Certifying the spin gap of the 2-vinylallyl cation in the Pariser–Parr–Pople model

The neutral parent is C₅H₇, with the SMILES [CH2]C(=C)C=C. Its five carbons, numbered in that order, have one π orbital each, and the four bonds are 1–2–3, 4–5 and 2–4. The Hamiltonian is H = −t Σ hᵢⱼ + U Σ nᵢ↑nᵢ↓ + Σ Vᵢⱼ(nᵢ − 1)(nⱼ − 1), where hᵢⱼ = Σσ (c†ᵢσ cⱼσ + h.c.) hops along a bond. Here t = 2.4 eV and U = 11.26 eV. The geometry is idealized as flat, with bonds of 1.4 Å and 120° angles; 1–2–4–5 is trans. The last sum has each pair of atoms once. At r Å apart, Vᵢⱼ is Ohno's form U/√(1 + (Ur/14.4)²) rounded to 0.01 eV, which at the shortest distances gives 7.59 eV at 1.40 Å, 5.25 eV at 2.425 Å and 4.68 eV at 2.80 Å.

For four π electrons in this finite lattice model, E(S) is the lowest energy with total spin S. Which spin lies lowest, and by how much?

Bounds are rounded outwards (lower ones down, upper ones up). Gaps and percentages come from the rounded numbers.

The Hückel levels are ±4.4346, ±1.8369 and 0 eV, so four free electrons close a shell below a gap of 1.8369 eV. Atom by atom, the frontier orbitals are (0.35, 0.27, 0.35, −0.50, −0.65) at −1.8369 eV and (0.71, 0, −0.71, 0, 0) at 0 eV.

S | multiplets | free electrons | E(S) ≤ (numerical eigenvector)
0 | 50 | −12.54 | −10.269
1 | 45 | −10.71 | −9.214
2 | 5 | −4.43 | −4.434

The trial states suggest Δ = E(1) − E(0) ≈ 1.055 eV, but a positive lower bound on Δ needs a lower bound on E(1) above −10.269 eV. We minimize ⟨H⟩ over moments for which ⟨A†B⟩ is a positive semidefinite matrix, and verify the dual solution in interval arithmetic. The sector enters as ⟨A†Z⟩ = 0 for Z = Σnᵢ − 4 and the total Sᶻ − S and S⁺, which annihilate a multiplet's top state. Operators that lead to an impossible sector are set to annihilate the state. Rung 0 draws A and B from 1, cᵢσ, nᵢ, nᵢ↑nᵢ↓, cᵢ↑cᵢ↓ and the spins Sᵢ, and each later rung adds a family, all together with adjoints, spin-rotated images and i ↔ j.

rung | added | moments | seconds | E(0) ≥ | E(1) ≥ | Δ ≥ | Δ ≤
0 | – | 80 and 145 | 0.2 | −12.718 | −11.414 | −1.145 | 3.504
1 | nᵢ↓cᵢ↑ on the 5 atoms | 110 and 205 | 0.2 | −11.512 | −10.403 | −0.134 | 2.298
2 | c†c and cc on all 10 pairs (the D, Q and G conditions) | 260 and 595 | 2.2 | −10.300 | −9.216 | 1.053 | 1.086
3 | Sᶻᵢcⱼ↑ + S⁻ᵢcⱼ↓ on the 4 bonds | 304 and 683 | 2.7 | −10.300 | −9.216 | 1.053 | 1.086
4 | nᵢcⱼ↑ on the 4 bonds | 372 and 827 | 3.2 | −10.293 | −9.216 | 1.053 | 1.079
5 | c†ⱼ↓cᵢ↑cᵢ↓ on the 4 bonds | 456 and 995 | 4.3 | −10.283 | −9.216 | 1.053 | 1.069
6 | Sᶻᵢcₖ↑ + S⁻ᵢcₖ↓ on the 4 pairs i, k two bonds apart | 553 and 1233 | 6.9 | −10.279 | −9.216 | 1.053 | 1.065

Rung 2 is the first to prove Δ > 0, and the last bracket is 1.1% as wide as the expected gap. For the other spins, a certified diagonalization gives E(2) ≥ −4.435 eV. So the ground state is a singlet, and these bounds put every other spin at least 1.053 eV higher. Here the sectors are small enough for verified Cholesky factorizations of H − E. With the numerical eigenvectors they give −10.2692 ≤ E(0) ≤ −10.2691 eV and −9.2147 ≤ E(1) ≤ −9.2146 eV, so 1.0544 ≤ Δ ≤ 1.0546 eV. The differences of each rung's two lower bounds, 1.109, 1.084, 1.084, 1.077, 1.067 and 1.063 eV from rung 1 on, are only estimates. At rung 6, a rotation-invariant mixture with only ⟨S²⟩ ≥ 2 has 553 moments and gives E(1) ≥ −9.258 eV, a loss of 0.042 eV. Keeping Sᶻ = 1 but dropping the condition on S⁺ gives −9.216 eV, with no loss at these digits.

Some uncertified moments at rung 6, beside the trial states', are:

moment | S = 0, optimum | S = 0, trial | S = 1, optimum | S = 1, trial
⟨Sᶻ₁⟩ | 0.000 | 0.000 | 0.339 | 0.339
⟨Sᶻ₂⟩ | 0.000 | 0.000 | 0.013 | 0.013
⟨Sᶻ₃⟩ | 0.000 | 0.000 | 0.355 | 0.355
⟨Sᶻ₄⟩ | 0.000 | 0.000 | 0.062 | 0.062
⟨Sᶻ₅⟩ | 0.000 | 0.000 | 0.230 | 0.230
⟨h₁₂⟩ | 1.248 | 1.249 | 0.997 | 0.997
⟨h₂₃⟩ | 1.256 | 1.260 | 0.954 | 0.955
⟨h₂₄⟩ | 0.725 | 0.722 | 1.115 | 1.115
⟨h₄₅⟩ | 1.724 | 1.730 | 1.236 | 1.236
electrons per orbital at −4.4346 | 1.953 | 1.954 | 1.939 | 1.939
electrons per orbital at −1.8369 | 1.867 | 1.871 | 1.010 | 1.010
electrons per orbital at 0.0000 | 0.092 | 0.089 | 0.999 | 0.999
electrons per orbital at 1.8369 | 0.072 | 0.072 | 0.041 | 0.041

For the plain Hubbard model on the same graph, in units of t, the first rungs give these lower bounds on Δ.

model | E(0) ≤ | E(1) ≤ | difference | rung 1 | rung 2 | rung 3 | rung 4 | rung 5 | rung 6
Hubbard, U = 1t | −4.462 | −3.955 | 0.507 | 0.471 | 0.506 | 0.506 | 0.506 | 0.506 | 0.506
Hubbard, U = 2t | −3.900 | −3.558 | 0.342 | 0.213 | 0.341 | 0.341 | 0.341 | 0.341 | 0.341
Hubbard, U = 4t | −3.208 | −3.030 | 0.178 | −0.159 | 0.177 | 0.177 | 0.177 | 0.177 | 0.177